Closed-form bounds for fulminene in the Hubbard model

The molecule is C₂₆H₁₆, with the SMILES c1ccc2c(c1)ccc1c2ccc2c3ccc4ccccc4c3ccc12. Its 26 carbons, numbered in that order, have one π orbital each, and the 31 bonds are 1–2–3–4–5–6, 7–8–…–26, 1–6, 4–10, 5–7, 9–26, 13–26, 14–23 and 17–22. The Hamiltonian is H = −t Σ hᵢⱼ + U Σ nᵢ↑nᵢ↓, where hᵢⱼ = Σσ (c†ᵢσ cⱼσ + h.c.) hops along a bond. Here t = 1 and U = 4, so energies are in units of t.

We bracket E₀, the lowest energy of this finite lattice model with 26 π electrons, from the bond graph and its spectrum. Working figures are rounded, while bounds come from interval arithmetic.

Bounds are rounded outwards (lower ones down, upper ones up), and working figures to the nearest. Gaps and percentages come from the printed bounds.

The graph is bipartite, with the 13 atoms 1, 3, 5, 8, 10, 12, 14, 16, 18, 20, 22, 24 and 26 on one sublattice and 13 on the other, so by Lieb's theorem the ground state has spin 0. Its adjacency matrix A has no zero eigenvalues, and the eigenvalues are ±x, where y = x² solves y¹³ − 31y¹² + 419y¹¹ − … − 441 = 0. So x = 2.55662, 2.37793, 2.09927, 1.75382, 1.57449, 1.47804, 1.35235, 1.27138, 1 (twice), 0.71531, 0.69538 and 0.47141. Dropping the repulsion gives E₀ ≥ −2Σx ≥ −36.692.

Langer and Mattis's bound splits H − 26 by spin, into two copies of Tσ + Σsᵢ(nᵢσ − ½), where Tσ is one spin's hopping and sᵢ = 2nᵢ,−σ − 1 = ±1 is conserved. With s the diagonal matrix of those signs, each is at least −½tr√(A² + 1 − (As + sA)). Changing sign on one sublattice reverses only the last term, so by concavity it can be dropped:
E₀ ≥ 26 − tr√(A² + 1) ≈ 26 − 2(2.7452 + 2.5796 + 2.3253 + 2.0189 + 1.8652 + 1.7845 + 1.6819 + 1.6175 + 2×1.4142 + 1.2295 + 1.2180 + 1.1055) = −19.9990, and the certified bound is E₀ ≥ −20.000.

Counting closed walks avoids the eigenvalues. From tr A² = 62, Jensen's inequality gives E₀ ≥ 26 − 26√(31/13 + 1) ≥ −21.834. The graph has 31 bonds, 46 two-bond paths, 70 three-bond paths, 10 three-armed stars and six 6-cycles, so tr A⁴ = 2×31 + 4×46 = 246 and tr A⁶ = 2×31 + 12×46 + 6×70 + 12×10 + 12×6 = 1226. The Gauss rule with these moments of y = x² has nodes at the roots of 319y² − 2078y + 1937, 1.1272 and 5.3869, with weights 18.3251 and 7.6749. It can only overestimate √(y + 1), whose fourth derivative is negative, so E₀ ≥ −20.124, which recovers 93% of the 1.834 that Jensen lost.

For upper bounds, let the two spins fill the negative levels of −A with opposite staggered potentials ±Δ. At Δ = 1.5, with ω = √(x² + Δ²), each eigenvalue ±x contributes −x²/ω to the hopping energy and Δ/ω to the total staggered moment.

x | eigenvalues | ω | x²/ω | Δ/ω
2.55662 | 2 | 2.9642 | 2.2051 | 0.5060
2.37793 | 2 | 2.8115 | 2.0112 | 0.5335
2.09927 | 2 | 2.5801 | 1.7080 | 0.5814
1.75382 | 2 | 2.3078 | 1.3328 | 0.6500
1.57449 | 2 | 2.1746 | 1.1400 | 0.6898
1.47804 | 2 | 2.1058 | 1.0374 | 0.7123
1.35235 | 2 | 2.0196 | 0.9056 | 0.7427
1.27138 | 2 | 1.9663 | 0.8221 | 0.7629
1.00000 | 4 | 1.8028 | 0.5547 | 0.8320
0.71531 | 2 | 1.6618 | 0.3079 | 0.9026
0.69538 | 2 | 1.6533 | 0.2925 | 0.9073
0.47141 | 2 | 1.5723 | 0.1413 | 0.9540

The hopping energy is −26.0266, and the moment per atom is m = 0.73896. Each atom's double occupancy is (1 − mᵢ²)/4, and uneven moments only lower the total, so this spin-density wave's repulsion is at most 26(1 − m²) ≈ 11.8024, and E₀ ≤ −14.224. A self-consistent unrestricted determinant reaches −14.261, with |n↑ − n↓| = 0.77 (6, 7, 16, 18), 0.76 (1, 2, 3, 8, 11, 12, 15, 19, 20, 21, 24, 25), 0.68 (4, 9, 10, 13, 14, 22, 23, 26) and 0.67 (5, 17) on the atoms in brackets.

The free determinant Φ can also be mixed with Σ(nᵢ↑ − ½)(nᵢ↓ − ½)Φ. Φ's bond orders pᵢⱼ = (sign A)ᵢⱼ are 0.618 (1–2), 0.711 (1–6), 0.706 (2–3), 0.585 (3–4), 0.537 (4–5), 0.472 (4–10), 0.570 (5–6), 0.518 (5–7), 0.757 (7–8), 0.534 (8–9), 0.566 (9–10), 0.487 (9–26), 0.550 (10–11), 0.737 (11–12), 0.548 (12–13) and 0.555 (13–26) up to symmetry. Before rounding, they have Σp⁴ = 4.438 over all pairs and Σp³ = 6.861 over bonds. By Wick's theorem the new state has norm² v = (26 + 2×4.438)/16 = 2.180, and lies (36.692 + 2×6.861)/(4v) = 5.781 above Φ. This two-state mixture has about −10.692 + 2.8905 − √(2.8905² + 16v), and gives E₀ ≤ −14.376.

A product of singlets puts the six-electron ground state on the hexagons {1, 2, 3, 4, 5, 6}, {9, 10, 11, 12, 13, 26} and {14, 15, 16, 17, 22, 23} (at most −3.6687 each) and the two-electron one on 7–8, 18–19, 20–21 and 24–25 (2 − √8 = −0.8284 each). The other nine bonds average to zero, so E₀ ≤ −14.319.

With the two-state mixture, −20.000 ≤ E₀ ≤ −14.376, a gap of 39% of that state's binding energy from separate atoms. Redoing the closed-form constructions at other U, with Δ retuned (to 0, the free determinant, for U ≤ 2), gives:

U | E₀ ≥ | ≤ spin-density wave | ≤ two-state mixture | ≤ product of singlets | gap to the best of these
0.5 | −33.623 | −33.441 | −33.534 | −28.887 | 0.27%
1 | −30.904 | −30.191 | −30.547 | −26.049 | 1.2%
2 | −26.379 | −23.691 | −24.933 | −21.172 | 5.8%
8 | −12.996 | −7.568 | 6.040 | −8.032 | 62%
16 | −7.332 | −3.851 | 46.401 | −4.165 | 76%